Which of P, Q, G, T1 and T2 are needed: 8 electrons in 6 orbitals of the molecule C=NC=S

The molecule C₂H₃NS (SMILES C=NC=S, with its heavy atoms numbered from the left). Bond lengths in Å: N–C3 1.32; C3–S 1.64. We keep 8 electrons in 6 delocalized RHF/6-31G orbitals, named by their main parts, and freeze the other 30. Filled in the mean field: 1 = σ(C3–S) + s(S), 2 = σ(C3–S) − s(S), 3 = π(C3–S), 4 = p(S). Empty: 5 = π*(N–C3–S), 6 = σ*(C3–S).

H = Σ h_pq E_pq + ½ Σ (pq|rs)(E_pq E_rs − δ_qr E_ps), where E_pq = a_p†a_q + b_p†b_q, and a and b annihilate up and down electrons. Our bounds are for this finite model, defined by these rounded integrals, with h_pq = h_qp, (pq|rs) = (qp|rs) = (rs|pq) and all others zero. Repulsion integrals under 3 were replaced by their mean field. All energies are in millihartree.
h11 = −3957, h22 = −3359, h33 = −3051, h44 = −3121, h55 = −2546, h66 = −2826, h12 = −42, h15 = −3, h16 = 253, h26 = −29, h35 = −222, h46 = 3, h56 = 18
(11|11) = 565, (11|22) = 446, (11|33) = 432, (11|44) = 434, (11|55) = 408, (11|66) = 513, (22|22) = 482, (22|33) = 387, (22|44) = 415, (22|55) = 351, (22|66) = 438, (33|33) = 398, (33|44) = 372, (33|55) = 366, (33|66) = 403, (44|44) = 460, (44|55) = 307, (44|66) = 394, (55|55) = 462, (55|66) = 419, (66|66) = 509
(12|12) = 100, (13|13) = 68, (14|14) = 70, (15|15) = 25, (16|16) = 87, (23|23) = 35, (24|24) = 46, (25|25) = 33, (26|26) = 92, (34|34) = 19, (35|35) = 98, (36|36) = 21, (45|45) = 7, (46|46) = 22, (56|56) = 27
(11|12) = 67, (11|16) = −36, (11|26) = 55, (11|35) = 9, (11|56) = −3, (22|12) = −23, (22|26) = −26, (22|35) = 44, (22|56) = −4, (33|12) = 8, (33|16) = −28, (33|26) = 18, (33|35) = 25, (44|12) = −37, (44|16) = −61, (44|26) = −20, (44|35) = 63, (44|46) = −3, (44|56) = −3, (55|12) = 68, (55|13) = 3, (55|15) = −3, (55|16) = 39, (55|25) = −6, (55|26) = 79, (55|35) = −75, (66|12) = 64, (66|16) = 4, (66|26) = 57, (66|35) = −16
(12|16) = 38, (12|25) = −3, (12|26) = 82, (12|35) = −72, (13|15) = 12, (13|23) = −17, (13|25) = −39, (13|36) = −15, (13|56) = −29, (14|24) = −39, (14|46) = −28, (15|23) = −25, (15|36) = −16, (15|56) = 9, (16|26) = 38, (16|35) = −58, (23|25) = 14, (23|36) = 8, (23|56) = −9, (24|46) = 5, (25|26) = −3, (25|35) = 3, (25|36) = −3, (25|56) = 19, (26|35) = −64, (34|45) = 11, (35|56) = −3

We want the energy E of the lowest singlet to within 0.2. In which order should the standard conditions be added, and which make others redundant? The variational 2-RDM (two-electron reduced density matrix) lower bound, or bootstrap, is a semidefinite program. Its unknowns are the one- and two-body moments (expectation values), and it minimizes ⟨H⟩ under conditions that the true state meets. The moments that it finds, the minimizer, need not be those of any state. They can be taken real, and averaged over spin rotations. They obey the sum rules ⟨N⟩ = 8, ⟨E_pq N⟩ = 8⟨E_pq⟩ and ⟨S²⟩ = 0, with ⟨b_p†a_q S₊⟩ = 0 since S₊ = Σ a_p†b_p annihilates a singlet. The usual conditions are ⟨O†O⟩ ≥ 0 for every O that removes two electrons (the P condition), adds two (Q) or moves one (G), and each splits into a singlet and a triplet block by the spin of O. We start with P alone. We leave aside doublet T2, which is by far the largest block. At each step we try several further conditions, and keep the cheapest that meets the target, or else the cheapest that gains at least nine tenths as much as the best.

For orbital 1, say, α1 = a1†a1, β1 = b1†b1, α1′ = 1 − α1, n1 = E11, m1 = 2 − n1, S1 is its spin, and z1, s1 and d1 project on zero, single and double occupation. A configuration lists the number of electrons in each orbital. The upper bound comes from a trial state, here the lowest singlet eigenvector, at −15846.640. Its main configurations, with their weights rounded down, are 222200 95.7%, 220220 1.7%, 211211 0.88%, 221210 0.46%, 121211 0.44%, 202202 0.29%. Numbers are computed in floating point unless they are called proved. Proved bounds are rounded outwards. Unproved energies and gains can be off by 1 in their last digit, as we round them so that they add up. Working uses the printed numbers, an expectation value given without working uses the unrounded moments, and a 0 may be a small number rounded.

Step 1. P alone gives −19921.178, which leaves a gap of 4074.538. We show a few of the moments, rounded, in units of 10⁻³. We mostly pick ones that differ a lot from the trial state's, or that a test below depends on.
moment | meaning | trial state | minimizer
m1 | holes in orbital 1 | 9 | −1678
m2 | holes in orbital 2 | 18 | −1941
m4 | holes in p(S) | 1 | 1981
m1m2 | holes in orbital 1 times holes in orbital 2 | 1 | 7206
S1·S2 | spin correlation of orbital 1 and orbital 2 | −1 | 2512
E21 | an electron from orbital 1 to orbital 2 | −11 | 53
E21² | a pair from orbital 1 to orbital 2 | 5 | −7013
Against the trial state, the minimizer changes the terms of H that move no electrons by −1584.10. Among the others, it saves most on moving an electron from orbital 1 to orbital 2 (−709.68), then a pair from orbital 1 to orbital 2 (−701.75), then two electrons from orbital 2 to orbital 1 and σ*(C3–S) (−378.14).

To find the numbered tests, we scan thousands of simple inequalities at the minimizer, and pick a few that it breaks, favouring short ones with a large estimated gain.

(1) An odd number of electrons in orbitals 1, 2 and 6 leaves a net spin. With Y = m1 − m2 − n6 + 1 and T = S1 − S2 + S6, Y + 2Tz is odd, so its square is at least 1, and averaging over rotations gives 3Y² + 4T² ≥ 3.
⟨Y²⟩ = ⟨1 + 3 m1 − m2 − n6 + 2 z1 + 2 z2 + 2 d6 − 2 m1m2 − 2 m1n6 + 2 m2n6⟩ = 1000 + 3(−1678) − (−1941) − 318 + 2(522) + 2(901) + 2(17) − 2(7206) − 2(−113) + 2(−805) = −15327
⟨T²⟩ = ⟨¾ s1 + ¾ s2 + ¾ s6 − 2 S1·S2 + 2 S1·S6 − 2 S2·S6⟩ = ¾(−2722) + ¾(−3743) + ¾(284) − 2(2512) + 2(−505) − 2(293) ≈ −11256
⟨3Y² + 4T² − 3⟩ = 3(−15327) + 4(−11256) − 3000 = −94005, which is impossible. The trial state gives 206.

(2) This tests a diagonal element of G on orbital 1, with u = α1′.
⟨u†u⟩ = ⟨α1′⟩ = ⟨½ m1⟩ = ½(−1678) = −839, which is impossible. The trial state gives 4.3.

Erdahl's T1 condition is ⟨O†O + OO†⟩ ≥ 0 for any sum O of products of three annihilators. The three-body terms cancel. T2 is like T1, but for products of a creator followed by two annihilators. Doublet or quartet limits O to that spin.
A condition's cost is its number of Lagrange multipliers: one for an equation or inequality, and r(r + 1)/2 for each spin block with r rows, which makes 2034 for P, Q and G. Its least eigenvalue is that of its matrix at the current minimizer, in the moments' units, with a row for each distinct product of operators. Its gain is the rise in the bound when we add it and solve again.
condition | cost | least eigenvalue | gain
singlet Q | 231 | −2968 | 3642.537
triplet Q | 120 | −999 | 2757.941
singlet G | 666 | −11867 | 4057.187
triplet G | 666 | −5939 | 3849.958
doublet T1 | 2485 | −2975 | 3205.288
quartet T1 | 210 | −1000 | 2320.706
quartet T2 | 4095 | −5941 | 4044.491
We keep singlet G, and the gap falls to 17.351.

Step 2.
moment | meaning | trial state | minimizer
d6 | σ*(C3–S) doubly occupied | 6 | 21
m4n5 | holes in p(S) times electrons in π*(N–C3–S) | 0 | 64
m4n6 | holes in p(S) times electrons in σ*(C3–S) | 1 | 49
S3·S4 | spin correlation of π(C3–S) and p(S) | 0 | −43
E61² | a pair from orbital 1 to σ*(C3–S) | −71 | −172
With K = n5 + n6 electrons excited, ⟨K(K − 1)⟩/⟨K⟩ would be 1 for double excitations alone. It is 0.99 in the trial state and 1.69 in the minimizer, whose excitations come in larger bunches.

(3) This tests the spins and occupations of π(C3–S), p(S) and σ*(C3–S) with the T2 operators u = b3†a4b6 and v = b3†b4a6, writing (u,v) for ⟨u†v + vu†⟩.
(u,u) = ⟨β3′α4β6 + β3α4′β6′⟩ = ⟨½ m4 − ¼ m3m4 + ¼ m3n6 − ¼ m4n6 + ⅓ S3·S4 − ⅓ S3·S6 − ⅓ S4·S6⟩ = ½(29) − ¼(38) + ¼(25) − ¼(49) + ⅓(−43) − ⅓(5) − ⅓(11) ≈ −20.7, which is already impossible
(v,v) = ⟨β3′β4α6 + β3β4′α6′⟩ = ⟨½ m4 − ¼ m3m4 + ¼ m3n6 − ¼ m4n6 − ⅓ S3·S4 + ⅓ S3·S6 − ⅓ S4·S6⟩ = ½(29) − ¼(38) + ¼(25) − ¼(49) − ⅓(−43) + ⅓(5) − ⅓(11) ≈ 11.3
(u,v) = ⟨−a4†b6†b4a6⟩ = ⟨⅔ S4·S6⟩ = ⅔(11) ≈ 7.3
For O = 4u − v, (O,O) = 16(−20.7) + 11.3 − 8(7.3) ≈ −378, which is impossible. The trial state gives 59.

(4) The spin of σ*(C3–S) can't pair fully with orbitals 1 and 2 at once. They have spin j ≤ 1, and its product with a spin ½ is at least −(j + 1)/2. So S6·(S1 + S2) ≥ −s6.
⟨s6 + S1·S6 + S2·S6⟩ = 4 + (−7) + (−8) = −11, which is impossible. The trial state gives 4.7.

condition | cost | least eigenvalue | gain
singlet Q | 231 | −81 | 13.487
triplet Q | 120 | −7.8 | 3.975
triplet G | 666 | −60 | 7.468
doublet T1 | 2485 | −73 | 11.582
quartet T1 | 210 | −5.6 | 0.799
quartet T2 | 4095 | −75 | 16.146
The last addition has cut the gain of quartet T1 from 2320.706 to 0.799. We keep quartet T2, and the gap falls to 1.205.

Step 3. The unit is now 10⁻⁴.
moment | meaning | trial state | minimizer
m4 | holes in p(S) | 6 | 24
z1 | orbital 1 empty | 14 | 7
m2n5 | holes in orbital 2 times electrons in π*(N–C3–S) | 136 | 169
S4·S5 | spin correlation of p(S) and π*(N–C3–S) | 0 | −9
E52E63 | electrons from orbital 2 to π*(N–C3–S) and from π(C3–S) to σ*(C3–S) | −631 | −813

(5) This tests the amplitude for moving an electron from orbital 1 to orbital 2 with the Q operators u = a1†b1†, v = a1†b2† and w = b1†a2†.
⟨u†u⟩ = ⟨α1′β1′⟩ = ⟨z1⟩ = 7
⟨v†v⟩ = ⟨α1′β2′⟩ = ⟨¼ m1m2 − ⅓ S1·S2⟩ = ¼(13) − ⅓(−5) ≈ 4.9
⟨w†w⟩ = ⟨β1′α2′⟩ = ⟨¼ m1m2 − ⅓ S1·S2⟩ = ¼(13) − ⅓(−5) ≈ 4.9
⟨u†v⟩ = ⟨−b2†b1α1′⟩ = ⟨−½ E21m1⟩ = −½(−20) = 10
⟨u†w⟩ = ⟨a2†a1β1′⟩ = ⟨½ E21m1⟩ = ½(−20) = −10
⟨v†w⟩ = ⟨−a1†b2†b1a2⟩ = ⟨⅔ S1·S2⟩ = ⅔(−5) ≈ −3.3
For O = 3u − 2v + 2w, ⟨O†O⟩ = 9(7) + 4(4.9) + 4(4.9) − 12(10) + 12(−10) − 8(−3.3) ≈ −111, which is impossible. The trial state gives 8.2.

(6) This tests the amplitude for moving an electron from orbital 1 to orbital 2 with the T1 operators u = a2a5a6 and v = a1a5a6.
(u,u) = ⟨α2α5α6 + α2′α5′α6′⟩ = ⟨½ m2 − ¼ m2n5 − ¼ m2n6 + ¼ n5n6 + ⅓ S2·S5 + ⅓ S2·S6 + ⅓ S5·S6⟩ = ½(201) − ¼(169) − ¼(257) + ¼(150) + ⅓(6) + ⅓(−72) + ⅓(−23) ≈ 1.8
(v,v) = ⟨α1α5α6 + α1′α5′α6′⟩ = ⟨½ m1 − ¼ m1n5 − ¼ m1n6 + ¼ n5n6 + ⅓ S1·S5 + ⅓ S1·S6 + ⅓ S5·S6⟩ = ½(82) − ¼(48) − ¼(104) + ¼(150) + ⅓(6) + ⅓(−34) + ⅓(−23) = 23.5
(u,v) = ⟨−a2†a1 + a2†a1α5 + a2†a1α6⟩ = ⟨−½ E21 + ⅙ E21n5 + ⅙ E21n6 − ⅙ E51E25 − ⅙ E61E26⟩ = −½(−111) + ⅙(−89) + ⅙(−149) − ⅙(17) − ⅙(165) = −14.5
For O = 2u + v, (O,O) = 4(1.8) + 23.5 + 4(−14.5) = −27.3, which is impossible. The trial state gives 1.4.

condition | cost | least eigenvalue | gain
singlet Q | 231 | −23 | 0.667
triplet Q | 120 | −3.2 | 0.105
triplet G | 666 | −7.5 | 0.467
doublet T1 | 2485 | −9.7 | 0.323
quartet T1 | 210 | −5.9 | 0.091
We keep singlet Q, and the gap falls to 0.538.

Step 4.
moment | meaning | trial state | minimizer
n5 | electrons in π*(N–C3–S) | 556 | 567
n6 | electrons in σ*(C3–S) | 260 | 270
S3·S5 | spin correlation of π(C3–S) and π*(N–C3–S) | −123 | −128
E61E53 | electrons from orbital 1 to σ*(C3–S) and from π(C3–S) to π*(N–C3–S) | 1163 | 1202
E62E53 | electrons from orbital 2 to σ*(C3–S) and from π(C3–S) to π*(N–C3–S) | 1821 | 1897
Against the trial state, the minimizer changes the terms of H that move no electrons by +1.36. Among the others, it saves most on moving two electrons from orbital 2 and π(C3–S) to π*(N–C3–S) and σ*(C3–S) (−0.93), then two electrons from orbital 1 and π(C3–S) to π*(N–C3–S) and σ*(C3–S) (−0.37).

condition | cost | least eigenvalue | gain
triplet Q | 120 | −0.06 | 0.001
triplet G | 666 | −0.64 | 0.016
doublet T1 | 2485 | −1.1 | 0.034
quartet T1 | 210 | −0.03 | 0.000
We keep doublet T1, and the gap falls to 0.504.

In one more step we solve with 3 conditions, but the one that we would keep narrows the gap by only 2%. We stop without it.

The bound falls short of the target.

T2′ extends T2 by letting each of its two squares add its own single annihilators, on any of the same orbitals, to O.
We are left with singlet P, triplet P, singlet G, quartet T2, singlet Q and doublet T1, which cost 7828 and leave 0.504. For comparison, P, Q and G leave 1.795, and all nine blocks leave 0.494. Adding all of T2′ to those, at a cost of 30201, would leave 0.042.

For the conditions that we kept, the Lagrange multipliers write H as a constant plus terms with nonnegative expectation values (a sum-of-squares certificate, too long to print). Rounding them and the trial state, checking in exact arithmetic and rounding the result outwards proves −15847.144 ≤ E ≤ −15846.640.
Evaluating the certificate in the trial state shows where the remaining gap is, rounded so as to add up: 0.332 in singlet G, 0.091 in quartet T2, 0.056 in singlet Q and 0.025 in doublet T1. The other conditions have under 0.001 each.